The one-dimensional exponential model of He₂

Four electrons on a continuous line repel by w(r) = exp(−r/2), in atomic units. Fixed nuclei of charges 2 and 2 at x = −1.25 and 1.25 attract each with v(x) = −2 exp(−|x + 1.25|/2) − 2 exp(−|x − 1.25|/2). E is the lowest singlet, and E′ the lowest triplet. Nuclear repulsion is not included.

Bounds, including those on v, orbital energies and Onsager's cost, are rounded outwards (lower ones down, upper ones up). Gaps and the percentage recovered come from the printed numbers.

Cutting the line at ±20 with Neumann conditions can only lower E, and v ≥ −0.001 outside. With one, two, three or four electrons out there, their repulsion dropped and the rest bounded as below, the energy is at least −4.527 − 0.001 = −4.528, −3.666 − 2 × 0.001 = −3.668, −2.104 − 3 × 0.001 = −2.107 or −4 × 0.001 = −0.004. So a lower bound for |x| < 20 holds on the whole line, up to −4.528.

At the nuclei, v(1.25) = −2 exp(−1.25) − 2 = −2.573. Inside the cuts, orbitals 1 to 5 have energies of at least −2.1037, −1.6776, −1.0147, −0.6189, −0.3285. Dropping w gives E ≥ −2 × 2.1037 − 2 × 1.6776 = −7.5626.

Onsager: w is positive definite, so the four electrons with countercharges 1.4 and 1.4 at −1.25 and 1.25 have energy ≥ 0, self-terms included. In place of their repulsion, v becomes −0.6 exp(−|x + 1.25|/2) − 0.6 exp(−|x − 1.25|/2), at a cost of ½(4 + 1.4² + 1.4²)w(0) + 1.96w(2.5) ≤ 4.522. The new levels inside the cuts give E ≥ −2 × 0.570 − 2 × 0.306 − 4.522 = −6.274, recovering 50% of w's effect (about 2.59).

A preliminary trial state gives E ≤ −4.96. Bazley's inequality w ≥ P[P(w + c)⁻¹P]⁻¹P − c holds for any projection P and shift c > 0. If P keeps the orbital products with energy under the cutoff −4.96 + 6c, all others stay at or above −4.96, and a finite matrix gives the bound. Projected singly, the pairs in the orbitals (1,1,2,2), even or odd under exchange, would trade means for harmonic means:
pair | number | ⟨w⟩ | 1/⟨1/(w + 0.02)⟩ − 0.02
(1,1) even | 1 | 0.594 | 0.491
(1,2) odd | 3 | 0.507 − 0.154 ≈ 0.353 | 0.292
(1,2) even | 1 | 0.507 + 0.154 ≈ 0.661 | 0.576
(2,2) even | 1 | 0.489 | 0.324
First order is about −7.5626 + 0.594 + 3 × 0.353 + 0.661 + 0.489 ≈ −4.760. The cutoff −4.84 keeps 65 singlets and gives −5.010. The best trial state's main configurations in the first eight orbitals have these uncertified weights.
orbitals | energy | in that matrix's lowest state | in the best trial state
(1,1,2,2) | −2 × 2.1037 − 2 × 1.6776 = −7.5626 | 0.7931 | 0.7821
(1,1,2,4) | −2 × 2.1037 − 1.6776 − 0.6189 = −6.5039 | 0.1099 | 0.1191
(1,2,2,3) | −2.1037 − 2 × 1.6776 − 1.0147 = −6.4736 | 0.0873 | 0.0841
(1,1,3,3) | −2 × 2.1037 − 2 × 1.0147 = −6.2368 | 0.0053 | 0.0068
(1,2,3,4) | −2.1037 − 1.6776 − 1.0147 − 0.6189 = −5.4149 | 0.0021 | 0.0025
(1,2,2,5) | −2.1037 − 2 × 1.6776 − 0.3285 = −5.7874 | 0.0010 | 0.0013
(1,1,4,4) | −2 × 2.1037 − 2 × 0.6189 = −5.4452 | 0.0003 | 0.0007
all others | – | 0.0010 | 0.0034

Rayleigh–Ritz with walls at ±20 gives upper bounds, and gaps are relative to w's effect, 2.59.
c | cutoff | Neumann states | lower | upper | gap | time
0.02 | −4.84 | 65 | −5.010 | −4.966 | 1.7% | 0.30 s
0.15 | −4.06 | 217 | −4.989 | −4.970 | 0.73% | 0.55 s
0.3 | −3.16 | 714 | −4.9806 | −4.9717 | 0.34% | 1.5 s
So −4.9806 ≤ E ≤ −4.9717. The trial state has ⟨Σw⟩ ≈ 2.34 and largest natural occupations 1.991, 1.977, 0.022, 0.009, with 2.00 and 2.00 electrons nearest to x = −1.25 and 1.25.

The same method encloses the other state.
state | bound without w (inside the cuts) | main orbitals and weight | lower | upper | minus E
lowest triplet | −6.8997 | (1,1,2,3), 55% | −4.6371 | −4.6300 | [0.3346, 0.3506]

Moving the two nuclei gives:
distance | nuclear repulsion | that plus E | E′ − E
1.5 | 4w(1.5) = 1.8895 | [−3.539, −3.528] | [0.234, 0.260]
2 | 4w(2) = 1.4715 | [−3.7277, −3.7185] | [0.2870, 0.3092]
2.5 | 4w(2.5) = 1.14602 | [−3.8346, −3.8256] | [0.3346, 0.3506]
3 | 4w(3) = 0.8925 | [−3.896, −3.881] | [0.360, 0.390]
4 | 4w(4) = 0.5413 | [−3.938, −3.923] | [0.399, 0.429]
The total falls at each step outwards.